Barta's bound for the XXZ model on a 12-site fragment of the body-centred cubic lattice

For 12 spins 1/2, H = Σ (SᵢˣSⱼˣ + SᵢʸSⱼʸ + 0.5 SᵢᶻSⱼᶻ) over 15 bonds: 1–3, 2–4, 2–5, 3–5, 3–6, 4–7, 4–8, 5–8, 5–9, 6–9, 7–10, 8–10, 8–11, 9–11, 10–12. Bound the lowest energy E with total Sᶻ = 0, and the step from E to the lowest energy with Sᶻ = 1.

Bounds are rounded outwards (lower ones down, upper ones up) unless marked “about”, and the stars' minima are rounded down. Errors and the step's range come from the printed bounds.

Rotating the sublattice {1,4,5,6,10,11} by π about z (Marshall) makes every exchange element −1/2, so E ≥ min Hψ/ψ for any ψ > 0 on the 924 configurations with 6 spins down. If a counts antiparallel bonds, ψ = 1 has Hψ/ψ = 1.875 − 0.75a. As a is at most 15 and averages 15×2×6×6/(12×11) = 90/11, −9.375 ≤ E ≤ −4.261.

Take ψ = tᵃ with t = 1.19. Exchanging an antiparallel bond's spins adds −½t^(the change in a) to the diagonal energy. The worst configuration at each a:
a | configurations | down spins of the worst | Hψ/ψ
15 | 2 | {1,4,5,6,10,11} | −1.875 − ½(2t⁻² + 6t⁻³ + 2t⁻⁴ + 4t⁻⁵ + t⁻⁶) ≥ −5.875
13 | 6 | {2,3,7,8,9,10} | −1.375 − ½(t² + t⁻¹ + 2t⁻² + 5t⁻³ + 2t⁻⁴ + 2t⁻⁵) ≥ −5.611
12 | 30 | {2,3,4,9,10,11} | −1.125 − ½(2 + 4t⁻¹ + 2t⁻² + 4t⁻³) ≥ −5.699
11 | 52 | {2,3,4,6,10,11} | −0.875 − ½(t² + 2t + 1 + 3t⁻¹ + 2t⁻² + 2t⁻³) ≥ −5.834
10 | 110 | {1,4,6,8,9,10} | −0.625 − ½(t² + 3t + 3 + 3t⁻¹) ≥ −5.879
9 | 180 | {1,4,6,8,10,11} | −0.375 − ½(t⁶ + 2t + 2 + 4t⁻¹) ≥ −5.666
8 | 204 | {3,5,6,7,8,10} | −0.125 − ½(4t² + 4t) ≥ −5.338
7 | 194 | {1,2,4,6,7,9} | 0.125 − ½(t⁵ + t³ + t² + 3t + 1) ≥ −4.904
6 | 98 | {2,4,6,7,9,11} | 0.375 − ½(4t³ + 2t²) ≥ −4.412
5 | 34 | {1,4,7,8,10,11} | 0.625 − ½(t⁶ + 2t³ + 2t²) ≥ −3.897
4 | 10 | {2,4,5,8,9,11} | 0.875 − ½(2t⁵ + 2t³) ≥ −3.197
3 | 4 | {1,2,3,5,6,9} | 1.125 − ½(t⁶ + 2t³) ≥ −1.981
So E ≥ −5.879. Raising t worsens the row a = 10, and lowering it a = 15. Numerically, those values of a hold 23% and 5.7% of the true state's weight.

For comparison, a star of d bonds with Sᶻ = m has its lowest level at −Δ/4 − ½√((d+1)²/4 + (Δ² − 1)m²) if |m| ≤ (d − 1)/2, where Δ = 0.5 is the zz coupling. Its polarized states, at Δd/4, lie higher. H is the sum of the stars of 1, 2, 3 and 4 bonds around {1,4,5,6,10,11}, with the minima −0.125 − 2/4, −0.125 − ½√(1.5² − 0.75×0.5²), −0.125 − 4/4 and −0.125 − ½√(2.5² − 0.75×0.5²), so E ≥ −0.625 − 2×0.844 − 2×1.125 − 1.357 = −5.92.

The eigenvector certifies −5.09791 ≤ E ≤ −5.09790. Barta's and Rayleigh's bounds, each optimized, with parameters counted after symmetry and errors relative to that upper end:
  tᵃ (1 parameter): −5.879 (15%) and −4.938 (3.1%)
  a factor per bond (8 parameters): −5.506 (8.0%) and −5.029 (1.4%)
  + pairs at distance 2 (18 parameters): −5.344 (4.8%) and −5.071 (0.53%)
  + all pairs (30 parameters): −5.246 (2.9%) and −5.084 (0.27%)
Rayleigh's best t is about 1.294, and at its unrounded value Barta's bound is about −6.6.

With 5 spins down, such functions give [−5.156, −4.96]. So by them alone the step lies between −5.156 + 5.084 = −0.072 and −4.96 + 5.246 = 0.286, which doesn't even show its sign. That sector's eigenvector certifies [−4.97142, −4.97141], and the two eigenvectors narrow the difference to [0.12648, 0.1265].